Closed-walk bounds for the Γ-matrix Kitaev model on the stacked martini lattice, K = (3, 2, 1, 2)

Spins 3/2, each with five anticommuting Hermitian matrices Γ that square to 1, sit on the infinite stacked martini lattice (identical layers directly above each other). Its 3D cell has four sites (A1 to A3, B), and B(0,−1,0) is B shifted by (0,−1,0) cells. Each cell's ten bonds form four symmetry classes:
class 1, K₁ = 3: A1–A2, A1–A3, A2–A3 (in a layer, making triangles)
class 2, K₂ = 2: A1–B(0,−1,0), A2–B(−1,0,0), A3–B (in a layer, making three-arm stars)
class 3, K₃ = 1: A1–A1(0,0,1), A2–A2(0,0,1), A3–A3(0,0,1) (between layers, making chains)
class 4, K₄ = 2: B–B(0,0,1) (between layers, making chains)
A site uses a different Γ for each of its bonds in H = Σ K ΓᵢΓⱼ. Bound the ground-state energy per site, e, without assuming a flux sector.

Bounds are rounded outwards (lower ones down, upper ones up), and any percentage after “over” down. Gaps come from the printed bounds.

Kitaev's mapping turns H into free Majorana fermions with conserved bond signs uᵢⱼ = −uⱼᵢ = ±1. For the best signs, e = −⟨|ε|⟩/2, averaged over the eigenvalues ε of Mᵢⱼ = iKuᵢⱼ. Row sums show |ε| ≤ 10. The moments μₙ = ⟨εⁿ⟩ count closed walks, and odd loops cancel against their reverses. Let w₁, w₂, w₃, w₄, w₅, w₆, w₇ be the mean product of iu around these loops, from −1 (π flux) to 1:
w₁: A1–A2–A2(0,0,1)–A1(0,0,1), three squares a cell
w₂: A3–B–B(0,0,1)–A3(0,0,1), three squares a cell
w₃: A1–A3–B–B(0,0,1)–A3(0,0,1)–A1(0,0,1), six hexagons a cell
w₄: A1–A2–A2(0,0,1)–A1(0,0,1)–A3(0,0,1)–A3, three hexagons a cell
w₅: A3–B–B(0,0,1)–B(0,0,2)–A3(0,0,2)–A3(0,0,1), three hexagons a cell
w₆: A1–A1(0,0,1)–B(0,−1,1)–A3(0,−1,1)–A3(0,−1,0)–B(0,−1,0), three hexagons a cell
w₇: A1–A2–A2(0,0,1)–A2(0,0,2)–A1(0,0,2)–A1(0,0,1), three hexagons a cell
With ΣK² = 24 at A1 and 20 at B,
  μ₂ = 23
  μ₄ = 909 + 54w₁ + 48w₂
  μ₆ = 82417/2 + 6156w₁ + 5400w₂ + 1296w₃ + 729w₄ + 144w₅ + 144w₆ + 81w₇
  μ₈ = 2008771 + 505872w₁ + 460608w₂ + 183168w₃ + 86508w₄ + 22656w₅ + 23424w₆ + 14148w₇ + 64152v
where −1 ≤ v ≤ 1 averages the 111 further loops a cell that 8 steps can trace.

Cauchy–Schwarz gives e ≥ −√μ₂/2 ≥ −2.3980. An even polynomial that touches t = |ε| from above at 3 and 7 uses more:
  53361 + 9223t² − 137t⁴ + t⁶ − 42000t = (t − 3)²(t − 7)²(121 + 20t + t²) ≥ 0.
Averaging gives 42000⟨|ε|⟩ ≤ 364331/2 − 1242w₁ − 1176w₂ + 1296w₃ + 729w₄ + 144w₅ + 144w₆ + 81w₇, which is at most 373955/2, at w₁ = −1, w₂ = −1, w₃ = 1, w₄ = 1, w₅ = 1, w₆ = 1 and w₇ = 1. So e ≥ −74791/33600 > −2.2260.

For a trial sector, take u = 1 along each bond as listed, but −1 on A1–A3, A1–B(0,−1,0), A2–A2(0,0,1), A3(0,0,1)–B(0,0,1) and A2(0,0,1)–A2(0,0,2), repeated by (1,0,0), (0,1,0) and (0,0,2). Then w₁ = −1, w₂ = −1, w₃ = 1, w₄ = 1, w₅ = 1, w₆ = 1 and w₇ = 1, and this sector has μ₄ = 807 and μ₆ = 64093/2. Hölder's inequality gives e ≤ −√(μ₂³/μ₄)/2 ≤ −1.9414, and polynomials under |ε| of degree 8 and 32 give −2.0937 and −2.1835. An uncertified band sum is −2.1863.

Any even polynomial above |ε| on [0, 10] bounds e from below once every loop is given its worst flux. A linear program picks one of each degree, and Sturm's theorem checks it. The last two columns describe the uncertified optimum, and like the gap they use the loop relations.
degree | loop types | e ≥ | with loop relations | relative gap to −2.1835 | touches at t | w₁, w₂, w₃, w₄
2 | 0 | −2.3980 | −2.3980 | 9.8% | 4.8 | –
4 | 2 | −2.3271 | −2.3271 | 6.6% | 4.4, 10.0 | −1, −1
6 | 7 | −2.2180 | −2.2180 | 1.6% | 2.7, 6.4 | −1, −1, 1, 1
8 | 23 | −2.2175 | −2.2110 | 1.3% | 2.6, 6.3, 10.0 | −1, −1, 1, 1
10 | 112 | −2.2163 | −2.1977 | 0.65% | 2.2, 5.4, 6.9 | −1.00, −1.00, 1, 1
The 3294 loop relations at degree 10 are among the linear inequalities that follow when two loops' signs fix that of a third.

The best lower bound is the table's entry for degree 10 with loop relations, from a separate polynomial that isn't printed. So −2.1977 ≤ e ≤ −2.1835. At degree 10 with the loop relations, w₁ ≥ −0.5 would force e ≥ −2.1831, so over 75% of those squares have π flux; and w₂ ≥ −0.6 would force e ≥ −2.1831, so over 80% of those squares have π flux; and w₃ ≤ 0.53 would force e ≥ −2.1832, so over 76% of those hexagons have zero flux. Only w₁, w₂ and w₃ were tested in this way.